A sum of squares for a Heisenberg magnet on a graph of six sites and ten bonds

Site i has spin sᵢ and spin vector Sᵢ (ħ = 1). Enclose the lowest eigenvalue E₀ of
  (a) H = S₁·S₂ + 2S₁·S₃ + 2S₁·S₄ + S₂·S₅ + S₂·S₆ + S₃·S₄ + 2S₃·S₅ + 2S₃·S₆ + 2S₄·S₅ + 2S₄·S₆, with all spins 1/2
  (b) H = 2S₁·S₂ + S₁·S₃ + 2S₁·S₄ + 2S₂·S₅ + 2S₂·S₆ + 2S₃·S₄ + S₃·S₅ + S₃·S₆ + 2S₄·S₅ + 2S₄·S₆, with all spins 1/2
  (c) H = S₁·S₂ + S₁·S₃ + S₁·S₄ + S₂·S₅ + S₂·S₆ + S₃·S₄ + S₃·S₅ + S₃·S₆ + S₄·S₅ + S₄·S₆, with all spins 1/2

Bounds are rounded outwards (lower ones down, upper ones up). Percentages come from the rounded numbers as printed.

(a) The aim is to write the energy as a constant plus squares A†A, whose means cannot be negative. Write [i j] for 4Sᵢ·Sⱼ. For spins ½, [i j]² = 3 − 2[i j] and [i j][j k] + [j k][i j] = 2[i k]. H is unchanged by the site permutations (1 5 6), (1 5) and (3 4). Average the ground state over the group that these generate, and write ≃ between operators that then have equal means. Let K = 4H ≃ 3[1 2] + 12[1 3] + [3 4], and take
  A₁ = 9 + 5[1 2] + 7[2 3] + 9[2 4] + 5[2 5] + 5[2 6]
    A₁² = 696 + 40[1 2] + 28[2 3] + 40[2 5] + 40[2 6] + 70[1 3] + 90[1 4] + 50[1 5] + 50[1 6] + 126[3 4] + 70[3 5] + 70[3 6] + 90[4 5] + 90[4 6] + 50[5 6] ≃ 696 + 120[1 2] + 28[2 3] + 480[1 3] + 150[1 5] + 126[3 4]
Let W = A₁², and compare it with the energy term by term:
operator | coefficient in W | in 40K
[1 2] | 120 | 120
[1 3] | 480 | 480
[3 4] | 126 | 40
[2 3] | 28 | 0
[1 5] | 150 | 0
1 | 696 | 0
So 40K ≃ W − 696 − 86[3 4] − 28[2 3] − 150[1 5]. As ⟨W⟩ ≥ 0 and each bracket is −3 or 1, 4E₀ ≥ (−696 − 86 − 28 − 150)/40 = −24.

For an upper bound, take the state with
  S₂ + S₃ + S₄ (spin 3/2) and S₁ + S₅ + S₆ (spin 3/2) coupled to spin 0, with scalar product −15/4
In a group of sites at its largest spin p, Sᵢ acts as sᵢ/p times the group's spin, and an inner bond gives sᵢsⱼ. This gives ⟨H⟩ = −5/12 + 2·(−5/12) + 2·(−5/12) − 5/12 − 5/12 + 1/4 + 2·(−5/12) + 2·(−5/12) + 2·(−5/12) + 2·(−5/12) = −6. The bounds meet, so E₀ = −6.

(b) H is unchanged by the site permutations (1 5 6) and (1 5). Average the ground state over the group that these generate, and write ≃ between operators that then have equal means. Let K = 4H ≃ 6[1 2] + 3[1 3] + 6[1 4] + 2[3 4], and take
  A₁ = 2 − [2 3] − [2 4]
    A₁² = 10 − 6[2 3] − 6[2 4] + 2[3 4]
  A₂ = 10 + 4[1 4] + 6[2 4] + 3[3 4] + 4[4 5] + 4[4 6]
    A₂² = 379 + 48[1 4] + 48[2 4] + 42[3 4] + 48[4 5] + 48[4 6] + 48[1 2] + 24[1 3] + 32[1 5] + 32[1 6] + 36[2 3] + 48[2 5] + 48[2 6] + 24[3 5] + 24[3 6] + 32[5 6] ≃ 379 + 144[1 4] + 48[2 4] + 42[3 4] + 144[1 2] + 72[1 3] + 96[1 5] + 36[2 3]
Let W = 3A₁² + A₂²:
operator | in W | in 24K
[1 2] | 144 | 144
[1 3] | 72 | 72
[1 4] | 144 | 144
[3 4] | 3·2 + 42 = 48 | 48
[2 3] | 3·(−6) + 36 = 18 | 0
[2 4] | 3·(−6) + 48 = 30 | 0
[1 5] | 96 | 0
1 | 3·10 + 379 = 409 | 0
So 24K ≃ W − 409 − 18[2 3] − 30[2 4] − 96[1 5]. Thus 4E₀ ≥ (−409 − 18 − 30 − 96)/24 = −553/24 ≥ −23.0417.

For an upper bound, take the state with
  S₁ + S₅ + S₆ (spin 3/2) and S₂ + S₃ + S₄ (spin 3/2) coupled to spin 0, with scalar product −15/4
This gives ⟨H⟩ = 2·(−5/12) − 5/12 + 2·(−5/12) + 2·(−5/12) + 2·(−5/12) + 2·(1/4) − 5/12 − 5/12 + 2·(−5/12) + 2·(−5/12) = −23/4 = −5.75.

Hence −5.7605 ≤ E₀ ≤ −5.75, a gap of 0.18% of the trial energy's depth below the spectrum's mean (at 0). Numerically (uncertified) E₀ ≈ −5.7500, so the lower bound has all of the slack.

(c) H is unchanged by the site permutations (1 5 6), (1 5) and (3 4). Average the ground state over the group that these generate, and write ≃ between operators that then have equal means. Let K = 4H ≃ 3[1 2] + 6[1 3] + [3 4], and take
  A₁ = 7 + 3[1 2] + 6[2 3] + 2[2 4] + 3[2 5] + 3[2 6]
    A₁² = 250 + 24[1 2] + 12[2 3] + 20[2 4] + 24[2 5] + 24[2 6] + 36[1 3] + 12[1 4] + 18[1 5] + 18[1 6] + 24[3 4] + 36[3 5] + 36[3 6] + 12[4 5] + 12[4 6] + 18[5 6] ≃ 250 + 72[1 2] + 32[2 3] + 144[1 3] + 54[1 5] + 24[3 4]
Let W = A₁²:
operator | in W | in 24K
[1 2] | 72 | 72
[1 3] | 144 | 144
[3 4] | 24 | 24
[2 3] | 32 | 0
[1 5] | 54 | 0
1 | 250 | 0
So 24K ≃ W − 250 − 32[2 3] − 54[1 5]. Thus 4E₀ ≥ (−250 − 32 − 54)/24 = −14.

For an upper bound, take the state with
  S₁ + S₅ + S₆ (spin 3/2) and S₂ + S₃ + S₄ (spin 3/2) coupled to spin 0, with scalar product −15/4
This gives ⟨H⟩ = −5/12 − 5/12 − 5/12 − 5/12 − 5/12 + 1/4 − 5/12 − 5/12 − 5/12 − 5/12 = −7/2 = −3.5. The bounds meet, so E₀ = −7/2 = −3.5.